Bound states of a network with six attractive vertices and three leads

The wires are AC, AD, BC, FG, HI of length 1; AB, BE, EH, FI, GI of length 2; CF, DF of length 3. Half-infinite leads start at C and E (two of them). A continuous ψ has the energy ∫ψ′² + Σαψ(vertex)², with α = −2 at E, F, G and I; α = −1 at D and H; α = 0 at A, B and C. Count the levels λ = −κ² below the continuum, and bound them.

Bounds on λ and κ are rounded outwards (lower ones down, upper ones up), and for the supersolution κ coth κℓ is rounded down and κ/sinh κℓ up. Percentages and factors come from the printed bounds, and are rounded up.

For given vertex values, named after the vertices, the least energy is approached with ψ linear on the wires and nearly constant on the leads:

5A²/2 + 2B² + 7C²/3 + D²/3 − E² + F²/6 − G²/2 + H²/2 − AB − 2AC − 2AD − 2BC − BE − 2CF/3 − 2DF/3 − EH − 2FG − FI − GI − 2HI
= (1/3)(D − 3A − F)² − (E + B/2 + H/2)² − (1/2)(G + 2F + I)² + (3/4)(H + B/3 − 4I/3)² − (5/6)(I − 2B/5 − 3F/5)² − (1/2)(A + B + 2C + 2F)² + (14/5)(B + 3F/7)² + (13/3)(C + 5F/13)² + (271/91)F².

With four negative squares, there are exactly four negative levels.

Cutting every wire at its midpoint lowers all levels, and forcing ψ = 0 at a vertex's neighbours raises the lowest. Either way, each attractive vertex is left at the centre of a star, whose κ solves one equation.

vertex | cut star | pinned star
D | κ[tanh(κ/2) + tanh(3κ/2)] = 1, κ ≤ 0.816 | unbound: Σ1/ℓ = 4/3 ≥ 1
E | κ[2 + 2 tanh(κ)] = 2, κ ≤ 0.64 | κ[2 + 2 coth(2κ)] = 2, κ ≥ 0.398
F | κ[tanh(κ/2) + tanh(κ) + 2 tanh(3κ/2)] = 2, κ ≤ 0.76 | unbound: Σ1/ℓ = 13/6 ≥ 2
G | κ[tanh(κ/2) + tanh(κ)] = 2, κ ≤ 1.362 | κ[coth(κ) + coth(2κ)] = 2, κ ≥ 0.742
H | κ[tanh(κ/2) + tanh(κ)] = 1, κ ≤ 0.888 | unbound: Σ1/ℓ = 3/2 ≥ 1
I | κ[tanh(κ/2) + 2 tanh(κ)] = 2, κ ≤ 1.005 | unbound: Σ1/ℓ = 2 ≥ 2

So −1.86 ≤ λ₁ ≤ −0.550.

For given vertex values, the least energy plus κ²∫ψ² is a quadratic form. Its matrix Q has the diagonal α + κ×(leads) + Σκ coth κℓ and the off-diagonals −κ/sinh κℓ. At κ = 1.05, (κ coth κℓ, κ/sinh κℓ) is (1.343, 0.838) for ℓ = 1; (1.081, 0.262) for ℓ = 2; (1.053, 0.091) for ℓ = 3. Rounded down and applied to (1, 1, 1, 2, 1, 8, 21, 5, 8), Q gives

A: 3.767×1 − 0.262×1 − 0.838×(1 + 2) = 0.991
B: 3.505×1 − 0.262×(1 + 1) − 0.838×1 = 2.143
C: 4.789×1 − 0.838×(1 + 1) − 0.091×8 = 2.385
D: 1.396×2 − 0.838×1 − 0.091×8 = 1.226
E: 2.262×1 − 0.262×(1 + 5) = 0.69
F: 2.530×8 − 0.091×(1 + 2) − 0.838×21 − 0.262×8 = 0.273
G: 0.424×21 − 0.838×8 − 0.262×8 = 0.104
H: 1.424×5 − 0.262×1 − 0.838×8 = 0.154
I: 1.505×8 − 0.262×(8 + 21) − 0.838×5 = 0.252

Such a positive vector with no negative row (a supersolution) makes Q positive semidefinite, so λ₁ ≥ −1.1025. In general Q has one negative pivot for each level below −κ². Take the pivots from A to I.

At κ = 1.043 they are 3.75, 3.47, 4.35, 1.19, 2.22, 2.50, 0.133, 1.38, 0.021, and at 1.042 the negative one is I's −0.00062, so −1.0879 ≤ λ₁ ≤ −1.0857.
At κ = 0.677 they are 3.07, 2.65, 2.99, 0.529, 0.839, 1.24, −0.774, 0.755, 0.0057, and at 0.676 the negative ones are G's −0.78 and I's −0.00050, so −0.4584 ≤ λ₂ ≤ −0.4569.
At κ = 0.425 they are 2.73, 2.22, 2.12, 0.116, −0.084, 0.454, −2.40, 2.57, 0.013, and at 0.424 the negative ones are E's −0.089, G's −2.5 and I's −0.0049, so −0.18063 ≤ λ₃ ≤ −0.17977.
At κ = 0.295 they are 2.61, 2.06, 1.74, −0.070, −0.263, 3.53, −0.690, 1.26, 0.0019, and at 0.294 the negative ones are D's −0.072, E's −0.27, G's −0.70 and I's −0.0075, so −0.08703 ≤ λ₄ ≤ −0.08643.

Against those upper bounds, κ² of the deepest cut stars overstates the binding energies by at most 71%, a factor of 2.3, a factor of 4.4 and a factor of 7.8, and the supersolution, with κ set just above the numerical ground state's, overstates the first by at most 1.6%.